Delsarte–Yudin bounds for 72 particles on the sphere S¹⁷ with the Yukawa repulsion exp(−2r)/r

N = 72 classical particles lie on the unit sphere in ℝ¹⁸, and r is the chord between two. The energy E sums exp(−2r)/r over all 2556 pairs, and E₀ is its minimum.

Bounds are rounded outwards (lower ones down, upper ones up). Gaps come from the printed bounds.

Write exp(−2r)/r as f(t), with t = x·y = 1 − r²/2. The zonal polynomials of S¹⁷ are P₁ = t, P₂ = (18t² − 1)/17, P₃ = (20t³ − 3t)/17, P₄ = (440t⁴ − 120t² + 3)/323, … By the addition theorem, each structure factor S_k = 1 + (1/36) Σ_pairs P_k(t) is a sum of squares. For h = Σ c_k P_k,
E = 2592 c₀ − 36 h(1) + Σ_pairs (f − h) + 36 Σ_(k≥1) c_k S_k,
so E₀ ≥ 2592 c₀ − 36 h(1) if h ≤ f and c₁, c₂, … ≥ 0.

Where should h touch f? The uniform moments are ⟨t^j⟩ = 0, 1/18, 0, 1/120, … If S₁ to S_m vanished, a particle's 71 partners would have Σ t^j = 72⟨t^j⟩ − 1 = −1, 3, −1, −2/5, … up to j = m. Rule m, the Gauss or Radau quadrature for these sums, puts w partners at each root t of a polynomial. As f's derivatives are nonnegative, its Hermite interpolant there is an h ≤ f. Each has c_k ≥ 0, and proves E₀ ≥ 36 Σ w f. The last column is the rule's own 1 + Σ w P_(m+1)(t), which no real configuration can make negative. All entries are calculated from the unrounded t and w.
m | polynomial | t (w) | f(t) | lower bound | S_(m+1)
1 | 71t + 1 | −0.014 (71) | 0.04069 | 103.99 | −3.2
2 | (t + 1)(35t − 1) | −1 (2.94), 1/35 (68.06) | 0.009158, 0.04417 | 109.17 | −2.3
3 | 53t² + 17t − 2 | −0.412 (14.88), 0.092 (56.12) | 0.02064, 0.05006 | 112.198 | 1.1
At m = 4 the rule needs w = −6.5 at t = −1. Rule 3 has S₅ = 1.3, S₆ = 0.92, S₇ = 0.91, S₈ = 1.0, S₉ = 1.0, and nothing negative up to k = 16, so by duality those degrees add nothing.

For an explicit h of degree 3, round the nodes to −0.4, −0.4, 0.1, 0.1 (doubled where h is tangent). Calculated unrounded and shown to 6 decimals, f's divided differences are
order 0: 0.021037, 0.021037, 0.050937, 0.050937
order 1: 0.032658, 0.059798, 0.10423
order 2: 0.05428, 0.088863
order 3: 0.069166
h = 0.021037 + 0.032658(t + 0.4) + 0.05428(t + 0.4)² + 0.069166(t + 0.4)²(t − 0.1)
= 0.041679 + 0.081615t + 0.102697t² + 0.069166t³
= 0.047384 + 0.09199 P₁ + 0.096991 P₂ + 0.058791 P₃.
Here f − h = (t + 0.4)²(t − 0.1)² f⁽⁴⁾(ξ)/24 ≥ 0, h(1) = 0.29516 and E₀ ≥ 112.19.

The best of 585 numerical descents has, numerically, 22 kinds of site, with t from −0.728 to 0.251. Its verified energy gives 112.198 ≤ E₀ ≤ 112.556. Random positions average 124.50, so the correlation energy (the amount that the upper bound saves) is 11.94. Relative to the correlation energy, the gap is 72% at degree 1, 28% at 2 and 3.0% at 3.

Of the remaining gap of 0.358, Σ (f − h) supplies 72.9% (all shares are uncertified, and from unrounded values). Here the trial's pairs are assigned to the relaxed optimum's nearest shell in t:
r | partners, relaxed | partners, trial | share of gap
1.348 | 56.1 | 56.36 | 46.5%
1.681 | 14.9 | 14.64 | 26.4%
The S_k supply 27.1%. Forbidding P_k at degree 3 adds the last column to the relative gap. A 0 means zero within the solvers' tolerance.
k | c_k | relaxed S_k | trial S_k | share of gap | loss
1 | 0.0916 | 0 | 9.7×10⁻⁸ | under 0.1% | 505%
2 | 0.0958 | 0 | 0.0079 | 7.6% | 69%
3 | 0.0566 | 0 | 0.034 | 19.5% | 25%

No slack term can exceed the gap, so a ground state has every r ≥ 0.55 (by interval bounds on the last f − h; the trial's least is 1.224) and S₁ ≤ 0.358/(36c₁) ≤ 0.11, or |Σx| ≤ 2.9.